Stretching zero-point energy of cyclopropanecarbonyl chloride

Consider the 5 bonds to hydrogen of cyclopropanecarbonyl chloride (SMILES O=C(Cl)C1CC1), with the dihedral O–C–C–H near 180°, leaving out all other motion: 1 is C–H (1.090 Å, a = 1.92 Å⁻¹); 2 and 3 are C–H (1.093 Å, a = 1.93 Å⁻¹); 4 and 5 are C–H (1.093 Å, a = 1.92 Å⁻¹). With Δrᵢ a bond's extension and aᵢ its Morse parameter, let xᵢ = aᵢΔrᵢ ∈ ℝ, pᵢ = −i∂/∂xᵢ and yᵢ = 1 − exp(−xᵢ). Wilson's kinetic matrix and B3LYP/def2-SVP force constants, rounded and without couplings under 0.4%, give symmetric matrices g and f. In cm⁻¹, H = p·gp + y·fy, with

p·gp = 66.8(p₁² + p₄² + p₅²) + 67.5(p₂² + p₃²) − 4.5(p₂p₄ + p₃p₅),
y·fy = 38800y₁² + 37700(y₂² + y₃²) + 38200(y₄² + y₅²).

Bound its lowest eigenvalue E. All claims are about this model, not about experiment.

Bounds, including any figure marked "at least", are rounded outwards (lower ones down, upper ones up); within lower bounds, ε and d·η/2 are rounded up, and the bonds' energies down, while the full N is shrunk slightly. The percentages below come from the printed numbers.

Uncoupled, each bond would be a Morse oscillator with energy √(gᵢᵢfᵢᵢ) − gᵢᵢ/4, in all 1593.2193 + 2·1578.3523 + 2·1580.7229 = 7911.3697. Since |2gᵢⱼpᵢpⱼ| ≤ ε(gᵢᵢpᵢ² + gⱼⱼpⱼ²) for ε = |gᵢⱼ|/√(gᵢᵢgⱼⱼ), and likewise for f, paying for the cross terms leaves the shares (1, 0.966, 0.966, 0.966, 0.966) of the gᵢᵢ and (1, 1, 1, 1, 1) of the fᵢᵢ. So E ≥ 1593.21 + 2·1551.57 + 2·1553.89 = 7804.13, and with one quantum in bond 2 the next level is at least 10809.47.

Completing a square with any vector field F(x) gives p·gp ≥ div F − F·g⁻¹F. Take F = N(y − η) for a matrix N with diagonal d, so that div F = Σdᵢ(1 − yᵢ), and put η = f⁻¹d/2. What remains is a quadratic form, and

E ≥ tr N − d·η/2 whenever f − Nᵀg⁻¹N ⪰ 0.

For N = diag(1609.9, 1568.2, 1568.2, 1570.4, 1570.4) that matrix has the pivots 0.928, 1230, 1230, 5.13, 5.13, and E ≥ 7887.1 − 81.60. The choice N = √(gf) makes the matrix vanish. Its trace is half the sum of the harmonic frequencies 3138.7, 3138.7, 3219.8, 3245.7, 3245.7, which before their rounding is at least 7994.3231. It has d = (1609.92, 1595.00, 1595.00, 1597.20, 1597.20) and η = (0.0207, 0.0212, 0.0212, 0.0209, 0.0209), whose unrounded values give d·η/2 ≤ 83.8312. A rounded version that passes the test exactly is N = [1609.91, 0, 0, 0, 0; 0, 1595, 0, −26.92, 0; 0, 0, 1595, 0, −26.92; 0, −26.57, 0, 1597.19, 0; 0, 0, −26.57, 0, 1597.19], which gives 7910.459.

From above, take the product of exp(−bᵢ(1 − mᵢ)xᵢ + bᵢyᵢ), with b = (24.1, 23.63, 23.63, 23.91, 23.91) and means ⟨y⟩ = m = (0.0207, 0.0212, 0.0212, 0.0209, 0.0209). Its energy is 3913.295 (kinetic) + 3914.189 (variances) + 83.885 (m·fm). Ritz's method multiplies it by polynomials in y. Each distance below is to the best opposite bound, 7910.498322 or 7910.498323, relative to the anharmonic correction 83.8312.

method | bound | distance | time
N diagonal | ≥ 7805.50 | 125% | 20 ms
N on bonds that meet (9 entries) | ≥ 7910.4919 | 0.0077% | 20 ms
N full (25 entries) | ≥ 7910.4919 | 0.0077% | 4 ms
degree 0 (1 function) | ≤ 7911.37 | 1.0% | 30 ms
degree 2 (21 functions) | ≤ 7910.511 | 0.015% | 30 ms
degree 4 (126 functions) | ≤ 7910.498333 | 1.3×10⁻⁵% | 30 ms
degree 6 (462 functions) | ≤ 7910.498323 | 1.2×10⁻⁶% | 40 ms

Temple's inequality, with the variance 0.0007593 at degree 6 and the next level's bound 10809.47, gives E ≥ 7910.498322. That beats the full N. So 7910.498322 ≤ E ≤ 7910.498323 for cyclopropanecarbonyl chloride, and the uncoupled value is too high by at least 0.87.

Forcing some entries of N to zero, and maximizing its trace again, shows what the 5 kinds of pair with the largest |NᵢⱼNⱼᵢ| are worth; the loss is the fall in the lower bound. Couplings are relative to the geometric mean of the diagonal, and the correlation of the y's is the Ritz state's.

pairs | bonds | in g | in f | correlation | loss
(2,4) (3,5) | C–H, C–H | −0.034 | 0 | −0.017 | 100
(1,2) (1,3) | C–H, C–H | 0 | 0 | 0.000 | <0.3
(1,4) (1,5) | C–H, C–H | 0 | 0 | 0.000 | <0.3
(2,3) | C–H, C–H | 0 | 0 | 0.000 | <0.3
(2,5) (3,4) | C–H, C–H | 0 | 0 | 0.000 | <0.3

For other masses, recalculate the full N, and the Ritz value at degree 6 with b and m adapted to the new g. A deuteron on bond 1 makes g₁₁ = 35.99 and 7489.9740 ≤ E ≤ 7489.9804. A deuteron on bond 2 makes g₂₂ = 36.37 and 7493.7548 ≤ E ≤ 7493.7623. A deuteron on bond 4 makes g₄₄ = 35.99 and 7493.0446 ≤ E ≤ 7493.0521. In this model deuterium therefore prefers bond 1 (C–H), by at least 3.0 cm⁻¹.

Gaps and ratios use the printed bounds unless stated. Intermediate decimals and uncertified values are each rounded from full precision. The final lower bound is from Temple's inequality. The rounded N that is printed proves less.